Casimir bounds for spins 1 on a pair of edge-sharing tetrahedra

All 6 sites have spin s = 1. H = Σ J Sᵢ·Sⱼ over 11 bonds:
J = 1 on 1–2, 1–3, 1–4, 1–5, 1–6, 2–3, 2–4, 2–5, 2–6, 3–4, 5–6
Bound E₀, the lowest of its 729 energies, by splitting H into solvable pieces.

Bounds are rounded outwards (lower ones down, upper ones up). Gaps, the slack and its shares come from the printed numbers.

If H is a sum of pieces, E₀ is at least the sum of their lowest eigenvalues. S(A) sums the spins on the sites A, so S(A)² = Σ s(s+1) + 2Σ Sᵢ·Sⱼ. Two such spins of sizes a and b, coupled to c (written a ⊗ b → c), have S(A)·S(B) = [c(c+1) − a(a+1) − b(b+1)]/2. Images are under the 16 symmetries generated by (5 6), (3 4), (3 5)(4 6) and (1 2).

Minimizing each bond, E₀ ≥ −11×1×(1 + 1) = −22. That would need S₁·S(2…6) = −5×2 = −10, below its minimum −6.

A star is a site with some of its neighbours. A linear program shares the couplings among stars:
  0.5 S₁·S(2…6) ≥ −0.5×1×(5 + 1) = −3; likewise S₂·S(1,3,4,5,6)
  0.5 S₃·S(1,2,4) ≥ −0.5×1×(3 + 1) = −2; likewise S₄·S(1,2,3), S₅·S(1,2,6) and S₆·S(1,2,5)
Pairs in several pieces get their full J: 2×0.5 = 1 on 1–2, 1–3, 3–4 (and pairs equivalent by symmetry). So E₀ ≥ −2×3 − 4×2 = −14. No weights do better: ⟨Sᵢ·Sⱼ⟩ = −1 on 1–2; −1.25 on 1–3, 1–4, 1–5, 1–6, 2–3, 2–4, 2–5, 2–6; −1.5 on 3–4, 5–6 obeys all such inequalities at this energy. But it makes S(1,2,3,4)² = 8 + 2×(−1 − 4×1.25 − 1.5) = −7, below its minimum 0.

Adding triangles and tetrahedra:
  0.5 S(1,2,3,4)² ≥ 0; likewise S(1,2,5,6)²
  −S₁·S₂ ≥ −1×1 = −1
Pairs in several pieces get their full J: 2×1 − 1 = 1 on 1–2 (and pairs equivalent by symmetry). Subtract the squares' s(s+1) terms, 4×2 = 8. So E₀ ≥ −1 − 8 = −9. Bicliques such as S(1,2)·S(3,4,5,6) gain nothing.

S(A)², S(B)² and S(A)·S(B) commute, so mixed pieces are solvable too, bonded or not:
  S(1,2)·S(3,4,5,6) + 0.5 S(1,2)² + 0.3 S(3,4,5,6)² is least at 2 ⊗ 3 → 1: (−8) + 0.5×6 + 0.3×12 = −1.4
  −0.6 S(3,4)·S(5,6) + 0.2 S(3,4)² + 0.2 S(5,6)² is least at 2 ⊗ 2 → 4: −0.6×4 + 0.2×6 + 0.2×6 = 0
Pairs in several pieces get their full J: 0.6 + 0.4 = 1 on 3–4; 0.6 − 0.6 = 0 on 3–5. Subtract the squares' s(s+1) terms, 3×2 = 6. So E₀ ≥ −1.4 − 6 = −7.4.

Any state's mean energy bounds E₀ from above. A collinear state with 3, 4, 5, 6 down frustrates 1–2, 3–4, 5–6 and gives −8×1 + 3×1 = −5. In a coupled state Sᵢ acts as gᵢS(A) (projection theorem), with g = 1 at first. Joining A to B adds the energy K times the product S(A)·S(B), where K = Σ J gᵢgⱼ over the bonds between them:
  Align S(1,2) to 2: g = 1/2, inner bonds 1×1 = 1.
  Align S(3,4,5,6) to 4: g = 1/4, inner bonds 2×1×1 = 2.
  S(1,2) with S(3,4,5,6), 2 ⊗ 4 → 2: product (6 − 6 − 20)/2 = −10, K = 8×1×(1/4)×(1/2) = 1, energy −10.
So E₀ ≤ 1 + 2 − 10 = −7, with S = 2.

method | certified E₀ | relative gap to −7.0000
11 bonds | ≥ −22.0000 | 214%
+ 68 stars | ≥ −14.0000 | 100%
+ 10 triangles and tetrahedra | ≥ −9.0000 | 29%
+ 15 bicliques | ≥ −9.0000 | 29%
2 pieces as above | ≥ −7.4000 | 5.7%
SDP, ⟨O†O⟩ ≥ 0 for O linear in the spins (4 moments, <0.1 s) | ≥ −10.0001 | 43%
SDP, O quadratic (24 moments, <0.1 s) | ≥ −7.3191 | 4.6%
collinear | ≤ −5.0000 | 29%
coupled | ≤ −7.0000 | 0
diagonalization (blocks ≤ 40, <0.1 s) | −7.00001 to −6.99999 | <0.001%

Uncertified ⟨Sᵢ·Sⱼ⟩, averaged over images, in one of the degenerate ground states (coupled state in brackets): 1.000 (1.000) on 1–2, −0.750 (−1.250) on 1–3, −1.000 (1.000) on 3–4. The last split's slack, −7 + 7.4 = 0.4, divides among its pieces by how far their means in that state (from unrounded correlations) exceed their minima:
piece | mean | minimum | share with images
S(1,2)·S(3,4,5,6) + 0.5 S(1,2)² + 0.3 S(3,4,5,6)² | −1.20 | −1.4 | 50%
−0.6 S(3,4)·S(5,6) + 0.2 S(3,4)² + 0.2 S(5,6)² | 0.20 | 0 | 50%